Temple's bound with a proved gap for a 16-site piece of the square lattice in the Hubbard model

The sites, with one orbital each, lie on a square grid:

 1   2   3   4   5
 6   7   8   9  10
11  12  13
    14  15
    16

The 22 nearest-neighbour bonds are 1–2–3–4–5, 6–7–8–9–10, 11–12–13, 14–15, 1–6, 2–7, 3–8, 4–9, 5–10, 6–11, 7–12, 8–13, 12–14, 13–15 and 14–16. The Hamiltonian is H = −t Σ hᵢⱼ + U Σ nᵢ↑nᵢ↓, where hᵢⱼ = Σσ (c†ᵢσ cⱼσ + h.c.) hops along a bond. Here t = 1 and U = 2, so energies are in units of t.

With three electrons and total spin 1/2, this finite lattice model has 1,360 multiplets, with energies E₀ ≤ E₁ ≤ …. We bound E₀ from both sides, using only products of the Hamiltonian with vectors.

Bounds are rounded outwards: lower ones (including Temple's ρ) down, and upper ones (the mean energies) up. Differences and percentages come from the printed numbers.

Temple's inequality says that a state with mean energy m and variance σ² gives E₀ ≥ m − σ²/(ρ − m), provided that m < ρ ≤ E₁. It follows from ⟨(H − E₀)(H − ρ)⟩ ≥ 0. A Ritz value for E₁ is an upper bound, so it can't serve as ρ. But the repulsion is positive, so no level Eⱼ falls as U grows, and at U = 0 all are known. The one-electron levels are ±3.0864, ±2.3107, ±1.9484, ±1.3195, ±1.0451, ±0.5211, ±0.4202 and ±0.2383. Listing their occupations from the lowest up, the free doublets begin:

level | occupations | energy
E₀ | 21 | −8.4835
E₁ | 201 | −8.1212
E₂ | 12 | −7.7078
E₃ | 2001 | −7.4923
E₄–E₅ | 111 | −7.3455

So ρ = −8.122 is valid at U = 2. The trial states are Lanczos vectors grown from the free ground doublet, which has Σ⟨nᵢ↑nᵢ↓⟩ = 0.0010 + 0.0065 + 0.0126 + 0.0086 + 0.0011 + 0.0062 + 0.0326 + 0.0286 + 0.0104 + 0.0012 + 0.0033 + 0.0290 + 0.0091 + 0.0036 + 0.0013 + 0.0001 = 0.1552, and so m ≈ −8.4835 + 2×0.1552. The tridiagonal matrix begins with −8.17, 0.07, −0.92, −1.52, −1.10 on its diagonal and 0.72, 2.92, 3.19, 3.07 beside it. Lehmann's bound is Temple's for the vector of the same Krylov space that makes it highest. Widths are shares of the 0.0786 that m gains in all.

Lanczos steps | m ≥ E₀ | σ² | ρ − m | Temple | width | Lehmann | width
0 | −8.173 | 0.524 | 0.051 | −18.5 | 13139% | −18.5 | 13139%
1 | −8.236 | 0.0645 | 0.114 | −8.81 | 730% | −8.75 | 654%
2 | −8.2465 | 0.0164 | 0.1245 | −8.38 | 170% | −8.35 | 132%
3 | −8.249 | 0.00589 | 0.127 | −8.296 | 60% | −8.282 | 42%
4 | −8.250 | 0.00207 | 0.128 | −8.267 | 22% | −8.262 | 15%
6 | −8.25146 | 0.000488 | 0.12946 | −8.2553 | 4.9% | −8.2535 | 2.6%
8 | −8.251587 | 0.000102 | 0.129587 | −8.25238 | 1.0% | −8.25200 | 0.53%
10 | −8.251608 | 0.000014 | 0.129608 | −8.25172 | 0.14% | −8.251675 | 0.085%

Taking E₀ ≈ −8.251608, after two steps the upper bound is off by 0.0051 and Temple's by 0.13. The inequality allows the admixed states to sit at ρ, 0.130 above E₀, while their typical excitation energy σ²/(m − E₀) is 0.0164/0.0051 ≈ 3.2. The numerical E₁ ≈ −7.891 in place of ρ would narrow Temple's last bracket by a factor of 2.78. Temple's last bound is −8.25172, and Lehmann's best gives −8.251675 ≤ E₀ ≤ −8.251608. This doublet is nondegenerate, with the next at least 0.129608 higher.